Grand potential of free fermions on a three-dimensional net with coordination 3 and 6 at T = 1/4

The infinite net has sites A, B and C in each cell (r₁,r₂,r₃). The bonds are A–B, A–B(0,1,0), A–C(0,0,−1), B–B(0,0,1), B–C, B–C(−1,0,0) and their translates, where a bare letter means cell 0. Spinless fermions hop with the one-particle matrix h, whose elements are −1 on every bond, at zero chemical potential. With Boltzmann's constant 1, bound W = −T ln 2 − Ω, where Ω is the grand potential per site.

Bounds are rounded outwards (lower ones down, upper ones up), and the gaps between them come from the printed numbers. The factor by which the site weights grow is rounded up to a multiple of 1/2.

Over h's eigenvalues ε, Ω = ⟨ε⟩/2 − T⟨ln 2cosh(ε/2T)⟩. So W is the mean of g(x) = (1/4) ln cosh(2√x) over the spectrum of x = h². As a sum of T ln(1 + x/ν²) over Matsubara frequencies ν, g has derivatives of alternating sign. The absolute entries of h map the site weights (3, 5, 3) to (13, 22, 13), at most 9/2 times as much, so x ≤ 81/4.

Summing the squares in a row of hᵏ gives the diagonal of h²ᵏ.
At A and C, h²: 3×1² = 3; h⁴: 3² + 2² + 10×1² = 23; h⁶: 9² + 8² + 6² + 2×3² + 6×2² + 22×1² = 245; h⁸: 24² + 23² + 3×16² + 14² + 12² + 4×11² + 10² + 6² + 5×4² + 6×3² + 16×2² + 28×1² = 3059.
At B, h²: 6×1² = 6; h⁴: 6² + 2×2² + 14×1² = 58; h⁶: 2×12² + 2×9² + 2×8² + 4×3² + 8×2² + 22×1² = 668; h⁸: 58² + 2×24² + 2×18² + 4×17² + 6×16² + 2×12² + 4×5² + 8×4² + 12×3² + 16×2² + 18×1² = 8562.

For k = 0, 1, …, the moments mₖ = ⟨xᵏ⟩ begin 1, 4, 104/3, 386, 14680/3, 201602/3, 2925542/3, 44208526/3. The means of (81/4 − x)xᵏ begin 65/4, 139/3, 316, 17539/6, 95668/3, 2313797/6.

A Gauss, Radau or Lobatto rule replaces the spectrum by a few weighted nodes with the same moments up to order K, fixing none, one or both ends of x's range as nodes. The others are the roots of a polynomial that is orthogonal under the weight which vanishes at those ends. The rule integrates a Hermite interpolant of g, whose remainder has one sign, so rules with a node at 0 give lower bounds and the others upper bounds.
K = 1: Lobatto gives (65/81) g(0) + (16/81) g(81/4), so W ≥ 0.410.
   Gauss gives g(4), so W ≤ 0.827.
K = 2: Radau gives (7/13) g(0) + (6/13) g(26/3), so W ≥ 0.599.
   Radau gives 0.9340 g(556/195) + 0.06602 g(81/4) ≈ 0.6270 + 0.1371, so W ≤ 0.765.
K = 3: Lobatto gives 0.46698 g(0) + 0.50586 g(948/139) + 0.027159 g(81/4) ≈ 0 + 0.573 + 0.056, so W ≥ 0.629.
   Gauss, from the roots of 12x² − 159x + 220, gives 0.7596 g(1.570) + 0.2404 g(11.68) ≈ 0.3455 + 0.3691, so W ≤ 0.715.
K = 4: Radau, from the roots of 770x² − 13932x + 46439, gives 0.37478 g(0) + 0.49107 g(4.406) + 0.13415 g(13.69) ≈ 0 + 0.430 + 0.225, so W ≥ 0.655.
   Radau, from the roots of 215152x² − 2365929x + 2562052, gives 0.6909 g(1.218) + 0.2961 g(9.779) + 0.01299 g(81/4) ≈ 0.264 + 0.412 + 0.027, so W ≤ 0.703.
K = 5: Lobatto, from the roots of 1281026x² − 19937464x + 55156535, gives 0.3378 g(0) + 0.47550 g(3.5985) + 0.17998 g(11.965) + 0.006689 g(81/4) ≈ 0 + 0.3687 + 0.2801 + 0.0139, so W ≥ 0.662.
   Gauss, from the roots of 52213x³ − 1189524x² + 6392689x − 4488142, gives 0.5887 g(0.8238) + 0.32997 g(6.9547) + 0.08133 g(15.00) ≈ 0.1690 + 0.3779 + 0.1434, so W ≤ 0.691.

Gaps are relative to the last row's midpoint, W ≈ 0.676, and some odd K are skipped.
K | W ≥ | W ≤ | gap/W
6 | 0.669 | 0.686 | 2.5%
7 | 0.671 | 0.682 | 1.6%
8 | 0.6732 | 0.6798 | 0.98%
10 | 0.6749 | 0.6776 | 0.40%
12 | 0.6756 | 0.6768 | 0.18%
14 | 0.67597 | 0.67645 | 0.071%
These rules and 14 exact moments took 0.3 s. The high-temperature series begins 2 − 104/9 + 6176/45 − 399296/189 ≈ −1985, with growing terms. At K = 8, knowing only x ≤ 81/2 gives W ≤ 0.6807, and having no ceiling W ≤ 0.6814, which multiply the gap by 1.1 and 1.2.

The derivatives of ½√x tanh(√x/2T) and of √x alternate too. At K = 14, the first gives the energy −0.8126 ≤ ⟨H − μN⟩ ≤ −0.8098 per site, hence for the entropy s = (⟨H − μN⟩ − Ω)/T, 0.146 ≤ s ≤ 0.160. The second gives −0.835 ≤ Ω ≤ −0.817 at T = 0.